Ranking five arrangements of Li₂⁴⁺ beside two charges −1 at R = 0.8 bohr

Two electrons move in the continuum around fixed charges Z = 3, 3, −1 and −1, with X negative. In atomic units Ĥ is the sum of h = −∇²/2 − ΣZ/r for each electron and the Coulomb energies among the electrons and among the centres. With R = 0.8, the shapes are:
(a) X(1), Li(1), Li(2) and X(2) lie on a line in that order, with spacing R (D∞h)
(b) Li(1), X(1), X(2) and Li(2) lie on a line in that order, with spacing R (D∞h)
(c) Li(1), X(1), Li(2) and X(2) lie on a line in that order, with spacing R (C∞v)
(d) Li(1), Li(2), X(1) and X(2) lie on a line in that order, with spacing R (C∞v)
(e) Li(1), Li(2) and X(2) form an equilateral triangle, at a distance R from X(1) at its centre (C2v, in the yz plane)
How are their lowest singlets and triplets ordered?

Bounds are rounded outwards (lower ones down, upper ones up). Widths come from the printed bounds.

Each shape's own Coulomb energy, and certified bounds on its lowest one-electron levels, are:

shape | centres' energy | lower bounds on the levels of h
(a) | −2·3/0.8 + 9/0.8 − 2·3/1.6 + 1/2.4 ≈ 0.417 | 1σg −7.366, 1σu −4.247, 1πu −2.313
(b) | −2·3/0.8 + 1/0.8 − 2·3/1.6 + 9/2.4 = −6.25 | 1σg −3.963, 1σu −3.931, 1πu −1.224
(c) | −3·3/0.8 + 1/1.6 + 9/1.6 − 3/2.4 = −6.25 | 1σ −4.779, 2σ −3.929, 1π −1.635
(d) | −3/0.8 + 1/0.8 + 9/0.8 − 2·3/1.6 − 3/2.4 = 3.75 | 1σ −7.781, 2σ −4.687, 1π −2.576
(e) | −2·3/0.8 + 1/0.8 − 2·3/1.386 + 9/1.386 ≈ −4.085 | 1a₁ −5.026, 1b₂ −4.409, 2a₁ −1.731

The electrons' repulsion is positive, so filling those levels gives a lower bound, called bare. Bazley's bound restores part of the repulsion, by the Cauchy–Schwarz inequality 1/r₁₂ ≥ (Q r₁₂ Q)⁻¹ on a set Q of orbital pairs. Correlated Gaussians give the upper bound. If that lies below Bazley's bound ρ on the next level of the same symmetry (or a later one, if several are treated together), their residual, weighted by the inverse kinetic energy, gives a third lower bound (Temple and Lehmann). The lowest singlet has no node and so is totally symmetric, while for other spins the lower bounds are taken over every symmetry and Gaussians are tried in the likeliest. The leading configurations' weights are uncertified. Energies below include the centres' own, unrounded. Each enclosure's width is divided by the difference between the table's highest and lowest upper bounds, and braces group overlapping enclosures.

singlet | lowest found | bare | Bazley | best enclosure | width
(a) | ¹Σg⁺ (1σg)² 98% | −14.316 | −12.694 | [−12.60991046, −12.60990610] | 0.000098%
(b) | ¹Σg⁺ (1σg)² 52% | −14.176 | −13.750 | [−13.7446760, −13.7446382] | 0.00085%
(c) | ¹Σ⁺ (1σ)² 52% | −15.808 | −14.574 | [−14.523124, −14.522799] | 0.0073%
(d) | ¹Σ⁺ (1σ)² 98% | −11.812 | −10.181 | [−10.0956450, −10.0956149] | 0.00068%
(e) | ¹A₁ (1a₁)² 87% | −14.137 | −13.135 | [−13.0928203, −13.0927645] | 0.0013%

So (c) < (b) < (e) < (a) < (d), with (c) the lowest of these by at least 0.7781230. Of 10 comparisons with the upper bounds, the bare bounds settle 7, Bazley's 10 and the best 10. Without the centres' energy the order is (d) < (a) < (e) < (c) < (b).

triplet | lowest found | bare | Bazley | best enclosure | width
(a) | ³Σu⁺ 1σg 1σu over 99% | −11.197 | −10.114 | [−10.0926524, −10.0926183] | 0.00051%
(b) | ³Σu⁺ 1σg 1σu over 99% | −14.144 | −13.749 | [−13.7436737, −13.7436593] | 0.00021%
(c) | ³Σ⁺ 1σ 2σ over 99% | −14.958 | −14.355 | [−14.3369768, −14.3369051] | 0.0011%
(d) | ³Σ⁺ 1σ 2σ over 99% | −8.718 | −7.645 | [−7.625091, −7.624923] | 0.0025%
(e) | ³B₂ 1a₁ 1b₂ over 99% | −13.520 | −12.836 | [−12.8197781, −12.8197601] | 0.00027%

So (c) < (b) < (e) < (a) < (d), with (c) the lowest of these by at least 0.5932314. Of 10 comparisons with the upper bounds, the bare bounds settle 10, Bazley's 10 and the best 10. Without the centres' energy the order is (d) < (a) < (e) < (c) < (b).